Density-matrix conditions for a nine-site piece of the square lattice in the Hubbard model

The sites, with one orbital each, lie on a square grid:

 1   2       3
 4   5   6   7
         8
         9

The nine nearest-neighbour bonds are 1–2, 4–5–6–7, 8–9, 1–4, 2–5, 3–7 and 6–8. The Hamiltonian is H = −t Σ hᵢⱼ + U Σ nᵢ↑nᵢ↓, where hᵢⱼ = Σσ (c†ᵢσ cⱼσ + h.c.) hops along a bond. Here t = 1 and U = 12, so energies are in units of t.

We bound E₀, the lowest energy of this finite lattice model with five electrons and any spin, by minimizing ⟨H⟩ under conditions that every two-electron density matrix obeys. The dual solutions are verified in interval arithmetic.

Bounds are rounded outwards (lower ones down, upper ones up). Gaps, gains and their percentages come from the printed numbers.

The one-electron levels are ±2.275, ±1.637, ±1, ±0.380 and 0, so five free electrons leave an open shell, with one in the orbital at −1. The best determinant found, with Sᶻ = 3/2, gives E₀ ≤ −5.336 and a Lanczos vector of spin 1/2 over 3024 determinants gives E₀ ≤ −6.425, a correlation energy of 1.089.

Averaged over spin rotations and the four permutations of the sites that preserve H, the one- and two-electron density matrices have 690 distinct entries, which fix ⟨H⟩ and are tied by ⟨Σnᵢ⟩ = 5 and ⟨c†c(Σnᵢ − 5)⟩ = 0. Condition D asks for ⟨A†A⟩ ≥ 0 for every combination A of products cc, which gives blocks of 45 singlet and 36 triplet pairs. Alone, it lets all 10 electron pairs take the ground state of two electrons with the one-body terms divided by 4. That energy is at least −0.9979 for a singlet and −0.9780 for a triplet, so E₀ ≥ 10×(−0.9979) = −9.9790. This puts 3.94 electrons in one orbital.

Q does the same for c†c†, and G for c†c less a constant, with 81 charge and 81 spin operators. T1 and T2 ask for ⟨A†A + AA†⟩ ≥ 0 with A made of ccc or of c†cc, in which three-electron terms cancel; T2 has 729 spin-½ and 324 spin-3/2 operators. Symmetry splits the blocks further.

conditions | largest block | seconds | E₀ ≥ | gap/correlation energy
DQ | 25 | 0.5 | −7.805 | 127%
DG | 41 | 0.9 | −6.789 | 33%
DQG | 41 | 1.1 | −6.743 | 29%
DQG + T1 | 100 | 2.6 | −6.638 | 20%
DQG + T2 terms within a bond | 41 | 1 | −6.721 | 27%
DQG + T2 terms on any two sites | 111 | 1.6 | −6.597 | 16%
DQG + T1 + T2 | 306 | 28 | −6.471 | 4.2%
DQG at Sᶻ = ½, without the spin average | 81 | 8.2 | −6.672 | 23%

The optima found violate the missing conditions by these lowest eigenvalues, for A with a unit vector of coefficients over distinct products of spin orbitals.

optimum | Q (singlet, triplet) | G (charge, spin) | T1 (spin ½, 3/2) | T2 (spin ½, 3/2)
D | −1.4, −1.4 | −2.6, −5.9 | −1.5, −1.5 | −5.9, −5.9
DQ | imposed | −0.16, −0.33 | −0.088, −0.045 | −0.34, −0.35
DG | −0.098, ≥ 0 | imposed | −0.11, −0.0046 | −0.15, −0.037
DQG | imposed | imposed | −0.048, −0.015 | −0.081, −0.046
DQG + T1 | imposed | imposed | imposed | −0.040, −0.027

A most violated T2 operator at the DQG optimum has 1%, 47% and 52% of its weight on one, two and three sites. Of the 0.272 that T1 and T2 gain together, T1 alone brings 39% and T2 within bonds 8%. Taking one block out of DQG lowers its unrounded bound by 8.216 for D's singlets, 0.376 for G's spin block, 0.055 for G's charge block, 0.047 for Q's singlets and 0.013 for D's triplets, and by under 0.001 for Q's triplets. Some of the uncertified optimal moments compare with the symmetry-averaged trial state's as follows.

moment | DQ | DQG | all five | trial state
⟨n₁⟩ | 0.535 | 0.534 | 0.518 | 0.516
⟨n₂⟩ | 0.535 | 0.529 | 0.522 | 0.522
⟨n₃⟩ | 0.499 | 0.543 | 0.578 | 0.589
⟨n₅⟩ | 0.562 | 0.563 | 0.532 | 0.520
⟨n₆⟩ | 0.613 | 0.629 | 0.643 | 0.643
⟨n₁↑n₁↓⟩ | 0.001 | 0.004 | 0.005 | 0.006
⟨n₂↑n₂↓⟩ | 0.001 | 0.003 | 0.004 | 0.005
⟨n₃↑n₃↓⟩ | 0.0002 | 0.001 | 0.001 | 0.001
⟨n₅↑n₅↓⟩ | 0.001 | 0.005 | 0.007 | 0.007
⟨n₆↑n₆↓⟩ | 0.003 | 0.005 | 0.008 | 0.008
⟨h₁₂⟩ | 0.944 | 0.836 | 0.832 | 0.838
⟨h₂₅⟩ | 0.885 | 0.771 | 0.767 | 0.769
⟨h₃₇⟩ | 0.958 | 0.917 | 0.915 | 0.919
⟨h₅₆⟩ | 0.577 | 0.613 | 0.559 | 0.521
⟨h₆₇⟩ | 0.888 | 0.723 | 0.708 | 0.703
⟨S₁·S₂⟩ | −0.180 | −0.104 | −0.110 | −0.113
⟨S₂·S₅⟩ | −0.158 | −0.099 | −0.090 | −0.088
⟨S₃·S₇⟩ | −0.178 | −0.065 | −0.085 | −0.088
⟨S₅·S₆⟩ | −0.086 | −0.060 | −0.042 | −0.035
natural occupation 2 | 1.911 | 1.591 | 1.562 | 1.575
natural occupation 3 | 0.768 | 0.866 | 0.957 | 0.970
natural occupation 4 | 0.089 | 0.304 | 0.295 | 0.290

As U varies, the first three rungs give these lower bounds.

U | best determinant | trial spin | E₀ ≤ | DQ | DG | DQG | last gap/correlation energy
−4 | −12.098 | 1/2 | −13.139 | −41.346 | −14.206 | −14.191 | 101%
1 | −8.168 | 1/2 | −8.243 | −8.403 | −8.263 | −8.258 | 20%
2 | −7.541 | 1/2 | −7.809 | −8.202 | −7.869 | −7.852 | 16%
4 | −6.476 | 1/2 | −7.237 | −8.009 | −7.386 | −7.352 | 15%
8 | −5.509 | 1/2 | −6.680 | −7.864 | −6.966 | −6.919 | 20%
16 | −5.291 | 1/2 | −6.281 | −7.773 | −6.695 | −6.651 | 37%